Nine spin-polarized fermions on Haldane's sphere at 2l = 16 with Gaussian repulsion in the n = 1 level

N = 9 spin-polarized fermions share the 17 orbitals of one Landau level on a sphere, a finite shell with l = 8. That is the value 2l = (7/3) N − 5 of Jain's ν = 3/7 state. With n_m the number of pairs of angular momentum 2l − m (m odd), and Haldane's pseudopotentials V_m as coefficients,
H = 0.153 n₁ + 0.083 n₃ + 0.028 n₅ + 0.008 n₇ + 0.002 n₉.
These are the rounded values for exp(−r²/2) in the n = 1 Landau level, with r the chord in magnetic lengths ℓ and radius √7. There is no neutralizing background. Bound the ground-state energy E.

Bounds are rounded outwards (lower ones down, upper ones up), and the certificate's constant down. Gaps come from the printed numbers.

The 8 numbers n_m ≥ 0 sum to 36. Spread evenly over the pair states they give 2.067, the mean energy of all 24,310 states. The occupations 11100000011111100 of the L_z orbitals give E ≤ 1.799. An unrestricted determinant (0.1 s) gives E ≤ 1.782. The best vector in 910 occupation states (80 ms) gives E ≤ 1.716. Gaps to the best upper bound are given as shares of the 0.351 gained below that mean.

Minimizing ⟨H⟩ over mean n_m, under conditions that every state obeys, bounds E from below. The rank-k density multipole has the square G_k = 9 + 2 Σ R_k(m) n_m ≥ 0, where the 6j symbol in R_k(m) = 17(−1)^m{8 8 16−m; 8 8 k} makes it a polynomial in x = (16 − m)(17 − m)/144 − 1: R₁ = x, R₂ = (144 x² + x − 48)/95. The eight holes form h_m = n_m − (1/17) w_m ≥ 0 pairs in a channel of w_m states, so n₁ ≥ 31/17, n₃ ≥ 27/17, n₅ ≥ 23/17 and so on.
With G₁ alone, the minimum 0.905 has n₅ = 216/7 and n₇ = 36/7, where R₁ ≈ −0.083, −0.375 and G₁ = 0. Dually, with rounded multipliers, every V_m ≥ 0.0337 + 0.0686 R₁, and Σ R_k n_m ≥ −4.5, so E ≥ 36·0.0337 − 4.5·0.0686 ≥ 0.904.
With G₁ and G₂ alone, the minimum 1.553 has n₁ ≈ 5.82, n₅ = 308/13 and n₁₅ ≈ 6.49, where R₂ ≈ 0.175, −0.496, 0.958 and G₁ = G₂ = 0. Dually, again with rounded multipliers, every V_m ≥ 0.0646 + 0.1182 R₁ + 0.0541 R₂, so E ≥ 36·0.0646 − 4.5·0.1723 ≥ 1.550.
With G₁, …, G₃ alone, the minimum 1.555 has n₁ ≈ 5.90, n₅ = 162/7, n₇ = 45/77 and n₁₅ ≈ 6.37, where R₃ ≈ −0.246, 0.110, 0.434, −0.917 and G₁ = G₂ = G₃ = 0.
With G₁, …, G₅ alone, the minimum 1.578 has n₁ ≈ 6.30, n₅ ≈ 21.95, n₁₁ ≈ 1.90 and n₁₃ ≈ 5.86, where R₅ ≈ −0.456, −0.101, 0.431, −0.039 and G₁ = G₂ = G₅ = 0.
Each row gives the bound, and the multipole that its minimum violates most, both from unrounded n_m.
conditions | E ≥ | gap | worst multipole | time
G_k, k ≤ 1 | 0.905 | 231% | G₂ = −25 | <1 ms
G_k, k ≤ 2 | 1.553 | 46% | G₅ = −11 | <1 ms
G_k, k ≤ 3 | 1.555 | 46% | G₅ = −12 | <1 ms
G_k, k ≤ 4 | 1.555 | 46% | G₅ = −12 | <1 ms
G_k, k ≤ 5 | 1.578 | 39% | G₆ = −13 | <1 ms
G_k, k ≤ 6 | 1.613 | 29% | G₁₁ = −5.7 | 1 ms
G_k, k ≤ 8 | 1.613 | 29% | G₁₁ = −5.7 | 2 ms
G_k, k ≤ 10 | 1.613 | 29% | G₁₁ = −5.7 | 2 ms
G_k, k ≤ 12 | 1.630 | 25% | all ≥ 0 | 3 ms
all G_k, holes | 1.630 | 25% | all ≥ 0 | 4 ms
Onsager's choice, subtracting the potential's own multipole expansion, gives 1.552 (gap 47%).

A rounded certificate for the full linear program subtracts
0.0597 G₁ + 0.02677 G₂ + 0.00389 G₅ + 0.00267 G₆ + 0.00343 G₁₁ + 0.00009 h₉ + 0.00111 h₁₁
from H, leaving the constant −0.86735 and pair energies ≥ 0.06937. So E ≥ 36·0.06937 − 0.86735 ≥ 1.629. The best trial state's excess of 0.087 over that sits, by unrounded values, in G₂ (38%), G₅ (23%), G₆ (16%), G₁₁ (14%) and G₁ (6%), with the other 3% in smaller terms. The unrounded certificate, which isn't printed, proves the stronger 1.630.

For cubic O, O†O + OO† has no three-body part, so it constrains the n_m too. Its positivity for O = a†a†a† (T1: 19 blocks up to 3×3, 40 ms) gives 1.657 (gap 17%). Adding O = a†a†a (T2: 23 blocks up to 8×8, 90 ms) gives 1.685 (gap 8.8%). In all, 1.685 ≤ E ≤ 1.716, with the lower bound from the run with T2, whose own certificate isn't printed.

The mean n_m at each optimum, and the structure factor from all the unrounded n_m (uncertified):
m | x | spread evenly | linear program | + T1, T2 | best trial
1 | 0.67 | 8.21 | 5.32 | 6.24 | 5.79
3 | 0.26 | 7.15 | 4.56 | 4.86 | 6.55
5 | −0.08 | 6.09 | 14.21 | 9.68 | 8.19
7 | −0.38 | 5.03 | 4.77 | 6.06 | 6.05
9 | −0.61 | 3.97 | 0.88 | 4.03 | 4.08
11 | −0.79 | 2.91 | 0.65 | 2.80 | 2.76
13 | −0.92 | 1.85 | 4.39 | 1.69 | 1.79
15 | −0.99 | 0.79 | 1.22 | 0.65 | 0.78
G_k/9 for k = 1, …, 12, linear program: 0, 0, 0.43, 2.09, 0, 0, 1.10, 0.98, 1.14, 0.05, 0, 0.10.
+ T1, T2: 0.00, 0.09, 1.04, 0.90, 0.37, 0.33, 0.74, 0.91, 0.75, 0.47, 0.30, 0.28.
Best trial: 0.01, 0.13, 0.85, 0.89, 0.56, 0.57, 0.67, 0.68, 0.60, 0.47, 0.38, 0.35.

Adding ⟨H⟩ ≤ 1.716 and extremizing each quantity proves that every ground state has 4.55 ≤ ⟨n₁⟩ ≤ 7.26, 3.42 ≤ ⟨n₃⟩ ≤ 9.48, 3.16 ≤ ⟨G₄⟩ ≤ 12.58 and G₁ ≤ 0.532. As L(L + 1) = 72 G₁, its angular momentum is L ≤ 5, out of a possible 36.